Three-spin clusters in a Heisenberg magnet on an open chain of seven sites

Site i has spin sᵢ and spin vector Sᵢ (ħ = 1). Enclose the lowest eigenvalue E₀ of
  (a) H = 3S₁·S₂ + 2S₂·S₃ + 2S₃·S₄ + 2S₄·S₅ + 2S₅·S₆ + 3S₆·S₇, with all spins 1/2
  (b) H = 3S₁·S₂ + 4S₂·S₃ + 2S₃·S₄ + 2S₄·S₅ + 4S₅·S₆ + 4S₆·S₇, with all spins 1/2
  (c) H = 3S₁·S₂ + S₂·S₃ + 3S₃·S₄ + 3S₄·S₅ + S₅·S₆ + 3S₆·S₇, with all spins 1/2

Bounds are rounded outwards (lower ones down, upper ones up). Percentages come from the rounded numbers as printed.

(a) Giving each term its own lowest eigenvalue, E₀ ≥ −21/2. On the doublets of three spins ½, the swaps 2Sᵢ·Sⱼ + ½ act as reflections in mirrors 60° apart. So a cluster with couplings u, v, w has the levels −(u + v + w)/4 ± R/2, with R² = u² + v² + w² − uv − uw − vw, and a quartet at (u + v + w)/4. Split H into these parts:
  3S₁·S₂ + 2S₂·S₃ has R² = 9 + 4 − 6 = 7, minimum −5/4 − √7/2
  2S₃·S₄ + 2S₄·S₅ has R² = 4 + 4 − 4 = 4, minimum −2
  2S₅·S₆ + 3S₆·S₇ has R² = 4 + 9 − 6 = 7, minimum −5/4 − √7/2
So E₀ ≥ −9/2 − √7 ≥ −7.1458.

For an upper bound, take 2a + 3b − 3c − 2d, where a = (1,2)(3,4)(5,6), b = (1,2)(4,5)(6,7), c = (1,2)(3,4)(6,7), d = (2,3)(4,5)(6,7) are products of singlets (↑↓ − ↓↑)/√2, with the free spin up. Between two of them, Sᵢ·Sⱼ is −3/4 or 3/4 times the overlap if their bonds link i to j in an odd or even number of steps, and otherwise 0. So
  ⟨a|H|a⟩ = (3/4)(−3 − 2 − 2) = −21/4
  ⟨a|b⟩ = 1/4, ⟨a|H|b⟩ = (3/16)(−3 − 2 − 2 − 2 − 3) = −9/4
  ⟨a|c⟩ = −1/2, ⟨a|H|c⟩ = (−3/8)(−3 − 2 − 2 − 3) = 15/4
  ⟨a|d⟩ = −1/8, ⟨a|H|d⟩ = (−3/32)(−3 − 2 − 2 − 2 − 2 − 3) = 21/16
  ⟨b|H|b⟩ = (3/4)(−3 − 2 − 3) = −6
  ⟨b|c⟩ = −1/2, ⟨b|H|c⟩ = (−3/8)(−3 − 2 − 2 − 3) = 15/4
  ⟨b|d⟩ = −1/2, ⟨b|H|d⟩ = (−3/8)(−3 − 2 − 2 − 3) = 15/4
  ⟨c|H|c⟩ = (3/4)(−3 − 2 − 3) = −6
  ⟨c|d⟩ = 1/4, ⟨c|H|d⟩ = (3/16)(−3 − 2 − 2 − 2 − 3) = −9/4
  ⟨d|H|d⟩ = (3/4)(−2 − 2 − 3) = −21/4
and ⟨H⟩ = [4·(−21/4) + 12·(−9/4) − 12·(15/4) − 8·(21/16) + 9·(−6) − 18·(15/4) − 12·(15/4) + 9·(−6) + 12·(−9/4) + 4·(−21/4)]/[4 + 12·(1/4) − 12·(−1/2) − 8·(−1/8) + 9 − 18·(−1/2) − 12·(−1/2) + 9 + 12·(1/4) + 4] = −62/9 ≤ −6.8888.

Hence −7.1458 ≤ E₀ ≤ −6.8888, a gap of 3.7% of the trial energy's depth below the spectrum's mean (at 0). Numerically (uncertified) E₀ ≈ −6.9686, so the lower bound has 69% of the slack.

(b) Term by term, E₀ ≥ −57/4. Split H into these parts:
  3S₁·S₂ + 4S₂·S₃ has R² = 9 + 16 − 12 = 13, minimum −7/4 − √13/2
  2S₃·S₄ + 2S₄·S₅ has R² = 4, minimum −2
  4S₅·S₆ + 4S₆·S₇ has R² = 16 + 16 − 16 = 16, minimum −4
So E₀ ≥ −31/4 − √13/2 ≥ −9.5528.

For an upper bound, take 3a − 2b − 2c − 2d, where a = (2,3)(4,5)(6,7), b = (2,3)(4,7)(5,6), c = (1,2)(4,5)(6,7), d = (1,2)(3,4)(5,6). So
  ⟨a|H|a⟩ = (3/4)(−4 − 2 − 4) = −15/2
  ⟨a|b⟩ = −1/2, ⟨a|H|b⟩ = (−3/8)(−4 − 2 − 4 − 4) = 21/4
  ⟨a|c⟩ = −1/2, ⟨a|H|c⟩ = (−3/8)(−3 − 4 − 2 − 4) = 39/8
  ⟨a|d⟩ = −1/8, ⟨a|H|d⟩ = (−3/32)(−3 − 4 − 2 − 2 − 4 − 4) = 57/32
  ⟨b|H|b⟩ = (3/4)(−4 − 4) = −6
  ⟨b|c⟩ = 1/4, ⟨b|H|c⟩ = (3/16)(−3 − 4 − 2 − 4 − 4) = −51/16
  ⟨b|d⟩ = 1/4, ⟨b|H|d⟩ = (3/16)(−3 − 4 − 2 − 4) = −39/16
  ⟨c|H|c⟩ = (3/4)(−3 − 2 − 4) = −27/4
  ⟨c|d⟩ = 1/4, ⟨c|H|d⟩ = (3/16)(−3 − 2 − 2 − 4 − 4) = −45/16
  ⟨d|H|d⟩ = (3/4)(−3 − 2 − 4) = −27/4
and ⟨H⟩ = [9·(−15/2) − 12·(21/4) − 12·(39/8) − 12·(57/32) + 4·(−6) + 8·(−51/16) + 8·(−39/16) + 4·(−27/4) + 8·(−45/16) + 4·(−27/4)]/[9 − 12·(−1/2) − 12·(−1/2) − 12·(−1/8) + 4 + 8·(1/4) + 8·(1/4) + 4 + 8·(1/4) + 4] = −949/108 ≤ −8.7870.

Hence −9.5528 ≤ E₀ ≤ −8.7870, a gap of 8.7% of the trial energy's depth below the spectrum's mean (at 0). Numerically E₀ ≈ −9.0202, so the lower bound has 70% of the slack.

(c) Term by term, E₀ ≥ −21/2. Split H into these parts:
  3S₁·S₂ + S₂·S₃ has R² = 9 + 1 − 3 = 7, minimum −1 − √7/2
  3S₃·S₄ + 3S₄·S₅ has R² = 9 + 9 − 9 = 9, minimum −3
  S₅·S₆ + 3S₆·S₇ has R² = 1 + 9 − 3 = 7, minimum −1 − √7/2
So E₀ ≥ −5 − √7 ≥ −7.6458.

For an upper bound, take the state with
  S₃ + S₅ (spin 1) and S₄ coupled to spin 1/2 up, with scalar product −1 and ⟨S₃ᶻ⟩ = ⟨S₅ᶻ⟩ = 1/3, ⟨S₄ᶻ⟩ = −1/6
  the singlets S₁·S₂ = S₆·S₇ = −3/4
In a group of sites at its largest spin p, Sᵢ acts as sᵢ/p times the group's spin, and an inner bond gives sᵢsⱼ. The moments follow from a rule: if spins p and q are coupled to total spin S with Sᶻ = S, the first has the mean z component [S(S+1) + p(p+1) − q(q+1)]/(2S + 2). A bond between separate factors of the state gives ⟨Sᵢᶻ⟩⟨Sⱼᶻ⟩. This gives ⟨H⟩ = 3·(−3/4) + 3·(−1/2) + 3·(−1/2) + 3·(−3/4) = −15/2 = −7.5.

Hence −7.6458 ≤ E₀ ≤ −7.5, a gap of 1.9% of the trial energy's depth below the spectrum's mean (at 0). Numerically E₀ ≈ −7.5985, so the upper bound has 68% of the slack.